The best order of 6 unequal parallel dipoles in a quartic well

6 classical particles move on the x axis: 1 of kind A (moment q = 2, trap energy 0.5x⁴), 3 of kind B (moment q = 4, trap energy x⁴), 1 of kind C (moment q = 6, trap energy 1.5x⁴) and 1 of kind D (moment q = 9, trap energy 2.25x⁴). A pair at distance r adds qq′/r³. Find the order in the ground state, and enclose its energy E₀.

Bounds, including the cost of other orders, are rounded outwards (lower ones down, upper ones up), and the closest rival's energy down and its slack up. Percentages come from the printed bounds.

In a fixed order each pair energy is convex in x′ − x, so it lies above its tangent at trial positions, a constant force 3qq′/r⁴. The particles then decouple. With G the net force on one from the others, minimizing qx⁴/4 − Gx gives E ≥ E_trial − Σ [qx⁴/4 − Gx + ¾(G⁴/q)^(1/3)] for that whole order. Take ABDBCB at −2.792, −1.911, −0.777, 0.361, 1.391, 2.457. For each later particle, a row gives the distance, the pair energy and the force on that particle.
A₁ | 0.881, 11.6994, 39.839 | 2.015, 2.2001, 3.276 | 3.153, 0.2552, 0.243 | 4.183, 0.164, 0.118 | 5.249, 0.0553, 0.032
B₂ | 1.134, 24.6867, 65.309 | 2.272, 1.3643, 1.801 | 3.302, 0.6666, 0.606 | 4.368, 0.192, 0.132
D₃ | 1.138, 24.4273, 64.395 | 2.168, 5.2993, 7.333 | 3.234, 1.0643, 0.987
B₄ | 1.03, 21.9634, 63.971 | 2.096, 1.7376, 2.487
C₅ | 1.066, 19.8125, 55.758
particle | G | qx³ | slack
A₁ | −43.508 | −43.529 | 4.6×10⁻⁶
B₂ | −28.009 | −27.915 | 0.00010
D₃ | −4.13 | −4.222 | 0.00026
B₄ | −0.019 | 0.188 | 0.026
C₅ | 16.27 | 16.149 | 0.00021
B₆ | 59.396 | 59.33 | 3.0×10⁻⁵
The rows' pair energies sum to 14.374 + 26.9096 + 30.7909 + 23.701 + 19.8125, and the trap adds 86.6159. The minimum for ABDBCB is therefore in [202.177, 202.204].

trial for ABDBCB | lower | upper | gap/E₀
equal spacing 1 from −2.7, matched to the equilibrium | 114 | 212 | 48%
equilibrium rounded to 0.1 | 132 | 204 | 36%
equilibrium rounded to 0.01 | 201.75 | 202.21 | 0.23%
equilibrium rounded to 0.001 | 202.177 | 202.204 | 0.013%

The closest rival, ABCBDB, taken at −2.799, −1.922, −0.897, 0.132, 1.265, 2.444, has the unbalanced forces −0.019, −0.133, 0.097, 0.013, 0.086, −0.077, so it can't go below its energy less its slack, 202.457 − 0.001 = 202.456. Certifying all 60 orders (up to reflection) at their equilibria, in interval arithmetic, took 0.1 s. The table has the lowest 14 and the highest two.
rank | order | spacings | E, at least
1 | ABDBCB | 0.88, 1.13, 1.14, 1.03, 1.07 | 202.2037
2 | ABCBDB | 0.88, 1.03, 1.03, 1.13, 1.18 | 202.457
3 | ABDCBB | 0.88, 1.14, 1.25, 1.03, 0.97 | 202.792
4 | ABCDBB | 0.88, 1.03, 1.25, 1.13, 0.97 | 203.040
5 | ACBDBB | 0.98, 1.03, 1.13, 1.13, 0.97 | 203.40
6 | ABBCDB | 0.87, 0.93, 1.02, 1.24, 1.18 | 203.57
7 | ABBDCB | 0.88, 0.94, 1.13, 1.24, 1.07 | 203.60
8 | ACBBDB | 0.97, 1.02, 0.93, 1.12, 1.17 | 203.65
9 | ACDBBB | 0.98, 1.24, 1.13, 0.93, 0.96 | 204.13
10 | ADBCBB | 1.09, 1.12, 1.02, 1.02, 0.96 | 204.14
11 | ADBBCB | 1.09, 1.12, 0.93, 1.01, 1.06 | 204.40
12 | ADCBBB | 1.09, 1.23, 1.02, 0.92, 0.96 | 205.09
13 | ABDBBC | 0.88, 1.13, 1.12, 0.93, 1.03 | 207.24
14 | ABBDBC | 0.87, 0.93, 1.12, 1.13, 1.04 | 207.88
59 | CBBABD | 1.00, 0.89, 0.76, 0.76, 1.08 | 227.90
60 | CBABBD | 1.00, 0.76, 0.76, 0.89, 1.09 | 228.06
The first equilibrium's energy is at most 202.2038. So 202.2037 ≤ E₀ ≤ 202.2038, and the ground state is ABDBCB. Any inequivalent order costs at least 0.25 more, about 0.12% of E₀.